Ground-state bootstrap of two coupled Kerr oscillators with one-photon driving

Bosonic modes a and b have, with no cut-off on the number of quanta,
  H = a†²a² − a†a + 0.25(a† + a) + b†²b² − b†b + 0.25(b† + b) − 0.5(a†²b² + b†²a²) + 0.5(a†b + b†a).
Bound its lowest eigenvalue E₀ on both sides.

Bounds, including derived ones, are rounded outwards (lower ones down, upper ones up). Widths, growth factors and percentages come from the printed numbers.

Means are taken in a ground state, averaged over (a, b) → (b, a) and complex conjugation, so they are real. The equations of motion are
  [a, H] = 2a†a² − a†b² − a + 0.5b + 0.25
  [b, H] = −b†a² + 2b†b² + 0.5a − b + 0.25
Stationarity, ⟨[O, H]⟩ = 0, gives
  O = a: 2⟨a†a²⟩ − ⟨b†²a⟩ − ⟨a⟩ + 0.5⟨b⟩ + 0.25 = 0
  O = a²: 4⟨a†a³⟩ − 2⟨a†ab²⟩ + ⟨ab⟩ − ⟨b²⟩ + 0.5⟨a⟩ = 0
  O = ab: −⟨b†a³⟩ + 2⟨a†a²b⟩ + 2⟨b†ab²⟩ − ⟨b†³a⟩ + 0.5⟨a²⟩ − 2⟨ab⟩ + 0.5⟨b²⟩ + 0.25⟨a⟩ + 0.25⟨b⟩ = 0
  O = b: −⟨b†a²⟩ + 2⟨b†b²⟩ + 0.5⟨a⟩ − ⟨b⟩ + 0.25 = 0
No operator lowers the ground energy, so ⟨O†[H, O]⟩ ≥ 0:
  O = a: −2⟨a†²a²⟩ + ⟨b†²a²⟩ + ⟨a†a⟩ − 0.5⟨b†a⟩ − 0.25⟨a⟩ ≥ 0
  O = a†: 2⟨a†²a²⟩ − ⟨b†²a²⟩ + 3⟨a†a⟩ + 0.5⟨b†a⟩ + 0.25⟨a⟩ − 1 ≥ 0
  O = a†a: 2⟨b†²a²⟩ − 0.5⟨b†a⟩ − 0.25⟨a⟩ ≥ 0
  O = a†b: ⟨a†b†²a³⟩ + 2⟨a†²b†a²b⟩ − ⟨b†³a²b⟩ − 2⟨a†b†²ab²⟩ − 0.5⟨a†b†a²⟩ + ⟨b†²a²⟩ + 4⟨a†b†ab⟩ + 0.5⟨b†²ab⟩ − 2⟨b†²b²⟩ − 0.25⟨a†ab⟩ + 0.25⟨b†ab⟩ − 0.5⟨b†a⟩ − 0.25⟨b⟩ ≥ 0

With squares only, the optimum has ⟨(a†a + b†b − 3)(a†a + b†b − 4)⟩ = −0.19, which no whole number of quanta allows. Imposing the sign of such products, near the mean numbers that diagonalization gives for the Kerr modes and their total, closes 10% of its distance from the best upper bound found below.

By themselves, squares O†O with O above degree 2 add nothing, since their leading terms can't cancel. They count in the rows that impose both ⟨O†O⟩ ≥ 0 and ⟨O†[H, O]⟩ ≥ 0, which do not use the products. The table has the least and greatest ⟨H⟩ that the constraints allow, for all O up to a degree, from exactly checked semidefinite duals. The width between them is relative to 0.872, the best upper bound's gain over the best coherent state, whose energy is about −2.268.

constraints | free moments | lower | upper | width | seconds
squares only | 21 | −3.349 | none | — | 0.02
squares and such products | 21 | −3.328 | none | — | 0.07
both, degree 2 | 32 | −3.349 | −0.598 | 3.2 | 0.06
both, degree 3 | 71 | −3.231 | −1.576 | 1.9 | 0.5
both, degree 4 | 130 | −3.1438 | −2.999 | 0.17 | 4

A trial state with 30 oscillator states a mode gives E₀ ≤ −3.1400. With constraints left out at degree 4, each bound's distance from the opposite end of the best interval, [−3.1438, −3.1400], grows by the factor in brackets:

restriction | lower | upper
O above degree 2 only annihilates | −3.342 (×53) | −1.045 (×14)
O above degree 2 has at most one creation operator | −3.206 (×17) | −2.047 (×7.6)
no O above degree 2 mixes modes | −3.292 (×40) | −1.015 (×15)
⟨O†[H, O]⟩ ≥ 0 only to degree 3, stationarity kept | −3.1447 (×1.2) | −2.926 (×1.5)
⟨O†O⟩ only to degree 3 | −3.204 (×17) | −2.340 (×5.6)

With ⟨H⟩ at most the trial state's energy, the constraints bound other means, beside uncertified values.

mean of | certified at degree 4 | an optimum with squares only
a†a | [1.72, 2.01] | 1.82
a†²a² | [1.93, 2.77] | 1.90
a† + a | [−0.068, −0.050] | −0.24
a†² + a² | [−0.16, 0.03] | −0.015
a†b + b†a | [−3.95, −3.36] | −3.01
a†b† + ab | [−0.03, 0.18] | 0.35
a†b†ab | [2.36, 3.25] | 2.90

The best coherent state, rounded to a = −1.2i and b = 1.2i, gives E₀ ≤ −2.246. On the Fock states |0, 4⟩, |1, 3⟩, |2, 2⟩, |3, 1⟩, |4, 0⟩,
  H = [8, 1, −√6, 0, 0; 1, 2, 0.5√6, −3, 0; −√6, 0.5√6, 0, 0.5√6, −√6; 0, −3, 0.5√6, 2, 1; 0, 0, −√6, 1, 8],
and the vector (0.28, −0.71, 1, −0.71, 0.28) gives E₀ ≤ −3.127. The ratio ⟨a†²a²⟩/⟨a†a⟩² is in [0.47, 0.94], so the number distribution is narrower than Poisson's.